Bottom of the lowest band, from local energies, in a hexagonal lattice with space group P6mm

A particle in the infinite continuum has H = −∇² + V, where

V = −0.6 C₁ − 0.4 C₂
C₁ = cos z
C₂ = [cos x + cos y + cos(x − y)] sin z

The coordinates are the phases bᵢ·r of the cell's reciprocal basis, so ∇² = ∂x² + ∂x∂y + ∂y² + 1.5∂z², with energies in units of ħ²b₁²/2m. Reciprocal vectors G = (h, j, l) have integer entries, and |G|² = h² + hj + j² + 1.5l². Bound the least energy E₀, which is measured from V's mean.

Bounds and percentage ranges are rounded outwards (lower limits down, upper ones up). Percentages come from the printed numbers.

Term by term V ≥ −(0.6×1 + 0.4×3) = −1.8, and subdividing the cell proves V ≥ v = −1.35. To improve on E₀ ≥ −1.35, write H = (∇ + ∇S)†·(∇ + ∇S) + ε, with S real and periodic. Here ε = V + ∇²S − |∇S|² is the local energy of exp(−S). The first term is nonnegative and annihilates exp(−S), so min ε ≤ E₀ ≤ max ε (Barta).

Build S from C₁ and C₂. Each symmetrized wave C below has −∇²C = tC, so its coefficient in ∇Cᵢ·∇Cⱼ is that in CᵢCⱼ times (tᵢ + tⱼ − t)/2.

wave | t | size at most
C₁ | 1.5 | 1
C₂ | 2.5 | 3
C₃ = cos x + cos y + cos(x − y) | 1 | 3
C₄ = cos(2x − y) + cos(x − 2y) + cos(x + y) | 3 | 3
C₅ = cos 2x + cos 2y + cos(2x − 2y) | 4 | 3
C₆ = cos 2z | 6 | 1
C₇ = [cos x + cos y + cos(x − y)] cos 2z | 7 | 3
C₈ = [cos x + cos y + cos(x − y)] sin 2z | 7 | 3
C₉ = [cos(2x − y) + cos(x − 2y) + cos(x + y)] cos 2z | 9 | 3
C₁₀ = [cos 2x + cos 2y + cos(2x − 2y)] cos 2z | 10 | 3

C₁² = 1/2 + (1/2) C₆, so |∇C₁|² = 3/4 − (3/4) C₆
C₁C₂ = (1/2) C₈, so ∇C₁·∇C₂ = −(3/4) C₈
C₂² = 3/4 + (1/2) C₃ + (1/2) C₄ + (1/4) C₅ − (3/4) C₆ − (1/2) C₇ − (1/2) C₉ − (1/4) C₁₀, so |∇C₂|² = 15/8 + C₃ + (1/2) C₄ + (1/8) C₅ + (3/8) C₆ + (1/2) C₇ + C₉ + (5/8) C₁₀

For S = s₁C₁ + s₂C₂, ε has mean −0.75 s₁² − 1.875 s₂², and its terms include C₁ times −0.6 − 1.5 s₁ and C₂ times −0.4 − 2.5 s₂.

The coefficients −0.4 and −0.16 would make ∇²S cancel V. Tuned for a term-by-term estimate, S = −0.26 C₁ − 0.16 C₂ gives
ε = −0.0987 − 0.21 C₁ − 0.0256 C₃ − 0.0128 C₄ − 0.0032 C₅ + 0.0411 C₆ − 0.0128 C₇ + 0.0624 C₈ − 0.0256 C₉ − 0.016 C₁₀.
The waves add up to at most 0.7263 in size, so E₀ ≥ −0.825.

Tuned for the true minimum, S = −0.28 C₁ − 0.13 C₂ gives
ε = −0.0904875 − 0.18 C₁ − 0.075 C₂ − 0.0169 C₃ − 0.00845 C₄ − 0.0021125 C₅ + 0.0524625 C₆ − 0.00845 C₇ + 0.0546 C₈ − 0.0169 C₉ − 0.0105625 C₁₀.
At (0, 0, 0), ε ≈ −0.408, and subdivision proves −0.420 ≤ ε ≤ 0.29 everywhere.

Since min ε is concave in S, it can be maximized numerically, and then proved by subdivision. The listed waves join S in order of their terms' sizes in the last ε above. The shortfall is measured from the upper end of −0.1579 ≤ E₀ ≤ −0.1578, which Ritz's method and a Schur complement give in 801 fully symmetric functions (the ground state is positive, so it has that symmetry).

waves in S | rounded coefficients of C₁, C₂ | E₀ ≥ | relative shortfall | time
C₁ and C₂ | −0.27, −0.13 | −0.405 | 157% | 55 ms
+ C₆, C₈ | −0.35, −0.15 | −0.302 | 91% | 0.2 s
+ C₃, C₉, C₁₀ | −0.36, −0.15 | −0.221 | 40% | 0.3 s
+ C₄, C₅, C₇ | −0.35, −0.15 | −0.190 | 20% | 3.0 s
+ 10 more from the previous row's ε | −0.37, −0.16 | −0.174 | 10% | 0.7 s

The dual of the first row minimizes the energy over densities subject only to the uncertainty relation ⟨−∇²⟩ ≥ (9/16) ⟨C₁⟩²/⟨3/4 − (3/4) C₆⟩ and those for other mixtures of C₁ and C₂. These means are uncertified:

mean of | relaxed density | ground state
C₁ | 0.36 | 0.34
C₂ | 1.1 | 0.2
−∇² | 0.24 | 0.14

Second-order perturbation theory gives −0.6²×(1/2)/1.5 − 0.4²×(3/4)/2.5 ≈ −0.1680, which is provably too low, by 6.3% to 6.5% of |E₀|.